Ground-state phase diagram of the Ising model on the ruby lattice

The infinite ruby lattice has sites (−1,−1), (2,−1), (1,1), (3,1), (−1,2), (1,3), repeated with periods (5,0) and (0,5), with metric R² = x² + xy + y². Each site has a spin σ = ±1, and H = Σ J σᵢσⱼ, counting each pair once, with couplings labelled by symmetry class.

class | R² | example | pairs per site
1 | 3 | (2,−1) to (1,1) | 1
2 | 4 | (1,1) to (3,1) | 1
3 | 7 | (4,−1) to (1,1) | 1
5 | 12 | (−1,−1) to (1,1) | 1/2

Bound the ground-state energy per site, E₀, for all real J₁, J₂, J₃ and J₅.

With spatial averages C = ⟨σᵢσⱼ⟩, the energy per site is E = J₁C₁ + J₂C₂ + J₃C₃ + (1/2)J₅C₅. An inequality that holds in every state of a small cluster can be averaged over all the cluster's symmetry images. That makes it a linear constraint on these moments in any configuration, periodic or not. Below, a, b, c, … are the values on a cluster's sites, in order, and brackets give the classes of their pairs.

On the right triangle a (2,−1), b (1,1), c (3,1) [ab in class 1; bc in 2; ac in 3], ⟨(a−b+c)²⟩ = 3 − 2C₁ − 2C₂ + 2C₃ ≥ 1, as the sum is odd, so L₁ = 1 − C₁ − C₂ + C₃ ≥ 0.
On the sites of L₁, (b+c−a)² ≥ 1 gives L₂ = 1 − C₁ + C₂ − C₃ ≥ 0.
On the equilateral triangle a (1,1), b (3,1), c (1,3) [all pairs in class 2], (a+b+c)² ≥ 1 gives L₃ = 1 + 3C₂ ≥ 0.
On the sites of L₁, (a+b−c)² ≥ 1 gives L₄ = 1 + C₁ − C₂ − C₃ ≥ 0.
On the sites of L₁, (a+b+c)² ≥ 1 gives L₅ = 1 + C₁ + C₂ + C₃ ≥ 0.
On a (2,−1), b (1,1), c (−1,2), d (−2,1) [ab, bc, cd in 1; da in 5], one of a = b, b = c, c = d, d ≠ a must fail. Their failure rates obey 3(1 − C₁)/2 + (1 + C₅)/2 ≥ 1, or L₆ = 2 − 3C₁ + C₅ ≥ 0.
On a (2,−1), b (−2,1), c (−1,2), d (1,1) [bc, cd, da in 1; ab in 5], one of a = b, b ≠ c, c ≠ d, d ≠ a must fail. Their failure rates obey (1 − C₅)/2 + 3(1 + C₁)/2 ≥ 1, or L₇ = 2 + 3C₁ − C₅ ≥ 0.
On a (−2,1), b (−1,2), c (1,3), d (3,1), e (2,−1) [ab in 1; cd in 2; bc, de in 3; ea in 5], one of a = b, b = c, c = d, d = e, e ≠ a must fail. Their failure rates obey (1 − C₁)/2 + 2(1 − C₃)/2 + (1 − C₂)/2 + (1 + C₅)/2 ≥ 1, or L₈ = 3 − C₁ − C₂ − 2C₃ + C₅ ≥ 0.
On a (1,3), b (3,1), c (2,−1), d (−2,1), e (−1,2) [de in 1; ab in 2; bc, ea in 3; cd in 5], one of a = b, b ≠ c, c = d, d ≠ e, e ≠ a must fail. Their failure rates obey (1 − C₂)/2 + 2(1 + C₃)/2 + (1 − C₅)/2 + (1 + C₁)/2 ≥ 1, or L₉ = 3 + C₁ − C₂ + 2C₃ − C₅ ≥ 0.
On a (2,−1), b (4,−1), c (−2,1), d (1,1), e (3,1), f (−1,2), g (1,3), add these lines, whose means follow the arrows:
  −(cf + df) − 2(ad + be) → −6C₁
  2(ab + de) − (dg + eg) → 2C₂
  −2(ae + bd) → −4C₃
  2ac → 2C₅
  bg − ef → 0, in a further class 6, with R² = 13
  bf − cg → 0, in a further class 7, with R² = 19
Over 2⁷ states the least sum is −6, so L₁₀ = 3 − 3C₁ + C₂ − 2C₃ + C₅ ≥ 0.
On the sites of L₁₀, add:
  2(ad + be) + cf + df → 6C₁
  2(ab + de) − (dg + eg) → 2C₂
  2(ae + bd) → 4C₃
  −2ac → −2C₅
  ef − bg → 0, in class 6
  bf − cg → 0, in class 7
Over 2⁷ states the least sum is −6, so L₁₁ = 3 + 3C₁ + C₂ + 2C₃ − C₅ ≥ 0.
On a (1,−2), b (2,−1), c (−2,1), d (1,1), e (3,1), f (−1,2), g (1,3), add:
  −(ab + bd + cf + df) → −4C₁
  4eg → 4C₂
  4(be + fg) → 8C₃
  −(af + bc) → −2C₅
  ac + ad + cd − 3bf → 0, in a further class 4, with R² = 9
Over 2⁷ states the least sum is −10, so L₁₂ = 5 − 2C₁ + 2C₂ + 4C₃ − C₅ ≥ 0.
On the sites of L₁₂, add:
  ab + bd + cf + df → 4C₁
  4eg → 4C₂
  −4(be + fg) → −8C₃
  af + bc → 2C₅
  ac + ad + cd − 3bf → 0, in class 4
Over 2⁷ states the least sum is −10, so L₁₃ = 5 + 2C₁ + 2C₂ − 4C₃ + C₅ ≥ 0.
On a (1,−2), b (2,−1), c (4,−1), d (−2,1), e (1,1), f (3,1), g (−1,2), k (1,3), l (−1,4), add:
  ab + dg − (be + eg) − 2(cf + kl) → −4C₁
  3(ef + ek) + 2(bc + fk + gl) → 12C₂
  −2(bf + ce + el + gk) → −8C₃
  ag + bd → 2C₅
  ad − bg → 0, in class 4
  ac + dl − (ck + fl) → 0, in class 6
Over 2⁹ states the least sum is −10, so L₁₄ = 5 − 2C₁ + 6C₂ − 4C₃ + C₅ ≥ 0.
On the sites of L₁₄, add:
  2(cf + kl) + be + eg − (ab + dg) → 4C₁
  3(ef + ek) + 2(bc + fk + gl) → 12C₂
  2(bf + ce + el + gk) → 8C₃
  −(ag + bd) → −2C₅
  ad − bg → 0, in class 4
  ck + fl − (ac + dl) → 0, in class 6
Over 2⁹ states the least sum is −10, so L₁₅ = 5 + 2C₁ + 6C₂ + 4C₃ − C₅ ≥ 0.

These, with the obvious 1 + C₅ ≥ 0 and 1 − C₅ ≥ 0, enclose a polytope with 18 vertices. As E is linear, its least value at a vertex bounds E₀ from below.

vertex | k with Lₖ = 0 | C₁ | C₂ | C₃ | C₅ | E
I | 1, 2, 4, 6, 8, 10 | 1 | 1 | 1 | 1 | (2J₁ + 2J₂ + 2J₃ + J₅)/2
II | 1, 3, 5, 6 | 1/3 | −1/3 | −1 | −1 | (2J₁ − 2J₂ − 6J₃ − 3J₅)/6
III | 2, 3, 4, 7 | −1/3 | −1/3 | 1 | 1 | (6J₃ + 3J₅ − 2J₁ − 2J₂)/6
IV | 1, 4, 5, 7, 9, 11 | −1 | 1 | −1 | −1 | (2J₂ − 2J₁ − 2J₃ − J₅)/2
V | 1, 2, 3, 6, 12 | 1 | −1/3 | −1/3 | 1 | (6J₁ − 2J₂ − 2J₃ + 3J₅)/6
VI | 1, 4, 6, 8 | 1/3 | 1 | 1/3 | −1 | (2J₁ + 6J₂ + 2J₃ − 3J₅)/6
VII | 2, 3, 6, 10, 14 | 1/3 | −1/3 | 1/3 | −1 | (2J₁ − 2J₂ + 2J₃ − 3J₅)/6
VIII | 1, 3, 5, 12, 15 | 1/3 | −1/3 | −1 | −1/3 | (2J₁ − 2J₂ − 6J₃ − J₅)/6
IX | 1, 4, 7, 9 | −1/3 | 1 | −1/3 | 1 | (6J₂ + 3J₅ − 2J₁ − 2J₃)/6
X | 2, 3, 4, 13, 14 | −1/3 | −1/3 | 1 | 1/3 | (6J₃ + J₅ − 2J₁ − 2J₂)/6
XI | 3, 5, 7, 11, 15 | −1/3 | −1/3 | −1/3 | 1 | (3J₅ − 2J₁ − 2J₂ − 2J₃)/6
XII | 3, 4, 5, 7, 13 | −1 | −1/3 | 1/3 | −1 | (2J₃ − 6J₁ − 2J₂ − 3J₅)/6
XIII | 6, 8, 10 | 1/3 | 1/3 | 2/3 | −1 | (2J₁ + 2J₂ + 4J₃ − 3J₅)/6
XIV | 3, 12, 15 | 1/3 | −1/3 | −2/3 | 1 | (2J₁ − 2J₂ − 4J₃ + 3J₅)/6
XV | 2, 4, 8, 10, 13, 14 | 0 | 0 | 1 | −1 | (2J₃ − J₅)/2
XVI | 1, 5, 9, 11, 12, 15 | 0 | 0 | −1 | 1 | (J₅ − 2J₃)/2
XVII | 7, 9, 11 | −1/3 | 1/3 | −2/3 | 1 | (2J₂ + 3J₅ − 2J₁ − 4J₃)/6
XVIII | 3, 13, 14 | −1/3 | −1/3 | 2/3 | −1 | (4J₃ − 2J₁ − 2J₂ − 3J₅)/6

Periodic structures realize these:
I: σ = +1 everywhere.
II: σ = −1 only where y ≡ 3, 4 mod 5 (6-site cell).
III: σ = +1 only where y ≡ 2, 3 mod 5 (6-site cell).
IV: σ = −1 only where x ≡ 2, 4 mod 5 (6-site cell).
V: σ = −1 only where y ≡ 1, 2, 8, 9 mod 10 (12-site cell).
VI: σ = −1 only where y ≡ 1, 2, 3, 4 mod 10 (12-site cell).
VII: σ = −1 only where 4x − y ≡ 1, 4, 7, 8 mod 10 (12-site cell).
VIII: σ = −1 only where 2x + y ≡ 0, 3, 8 mod 10 (12-site cell).
IX: σ = −1 only where y ≡ 0 mod 2 (12-site cell).
X: σ = −1 only at (2,−1), (3,1), (−1,2), (1,3), (2,4), (3,6), with periods (5,0), (−5,10) (12-site cell).
XI: σ = −1 only where 2x − y ≡ 0, 1, 9 mod 10 (12-site cell).
XII: σ = −1 only where y ≡ 1, 4, 7, 8 mod 10 (12-site cell).
XIII: σ = −1 only at (4,−3), (6,−2), (2,−1), (4,−1), (1,1), (3,1), (−1,2), (1,3), (−1,4), (2,4), (3,6), (6,6), with periods (10,0), (0,10) (24-site cell).
XIV: σ = −1 only where x − y ≡ 0, 2, 7, 8, 10, 13 mod 20 (24-site cell).
XV: σ = −1 only at (−3,−1), (4,−1), (−2,1), (1,1), (−1,2), (4,2), (1,3), (6,3), (−3,4), (−1,4), (−2,6), (6,6), with periods (10,0), (0,10) (24-site cell).
XVI: σ = −1 only at (−1,−3), (4,−3), (−1,−1), (2,−1), (−2,1), (1,1), (1,3), (6,3), (2,4), (4,4), (−2,6), (6,6), with periods (10,0), (0,10) (24-site cell).
XVII: σ = −1 only at (−1,−3), (4,−3), (−3,−1), (−1,−1), (1,1), (3,1), (1,3), (6,3), (−3,4), (3,6), with periods (10,0), (0,10) (24-site cell).
XVIII: σ = −1 only at (−1,−3), (4,−3), (1,−2), (6,−2), (2,−1), (1,1), (3,1), (6,1), (−1,4), (2,4), (4,4), (3,6), with periods (10,0), (0,10) (24-site cell).

As all 18 are realized, the bound is always exact. A realized vertex is a ground state wherever no adjacent vertex (in brackets) is lower, for example:
XVI: J₂ ≥ J₁ + J₅ (IV), 3J₁ + 2J₃ ≥ J₂ (V), J₁ ≥ J₂ + 2J₅ (VIII), 3J₂ + 2J₃ ≥ J₁ (IX), 2J₃ ≥ J₁ + J₂ (XI), J₁ + J₃ ≥ J₂ (XIV), J₂ + J₃ ≥ J₁ (XVII).
XVII: 2J₂ ≥ 2J₁ + J₃ + 3J₅ (IV), 2J₂ + J₃ ≥ 0 (IX), J₃ ≥ 2J₂ (XI), J₁ ≥ J₂ + J₃ (XVI).
XVIII: 2J₁ ≥ J₃ (VII), J₃ + 2J₅ ≥ 0 (X), 2J₁ + J₃ ≤ 0 (XII), J₁ + J₂ + J₃ ≥ 0 (XV).

The last table starts from the box in which each moment has its own range, and admits the Lₖ by cluster size. It counts the region's vertices and those that a structure realizes. The searches whose results were kept took 0.6 s.

inequalities | vertices | realized | relative volume
none | 16 | 2 | 4.97
up to 3 sites | 12 | 6 | 1.23
up to 4 sites | 14 | 10 | 1.013
up to 5 sites | 16 | 12 | 1.008
up to 7 sites | 18 | 16 | 1.002
up to 9 sites | 18 | 18 | 1.000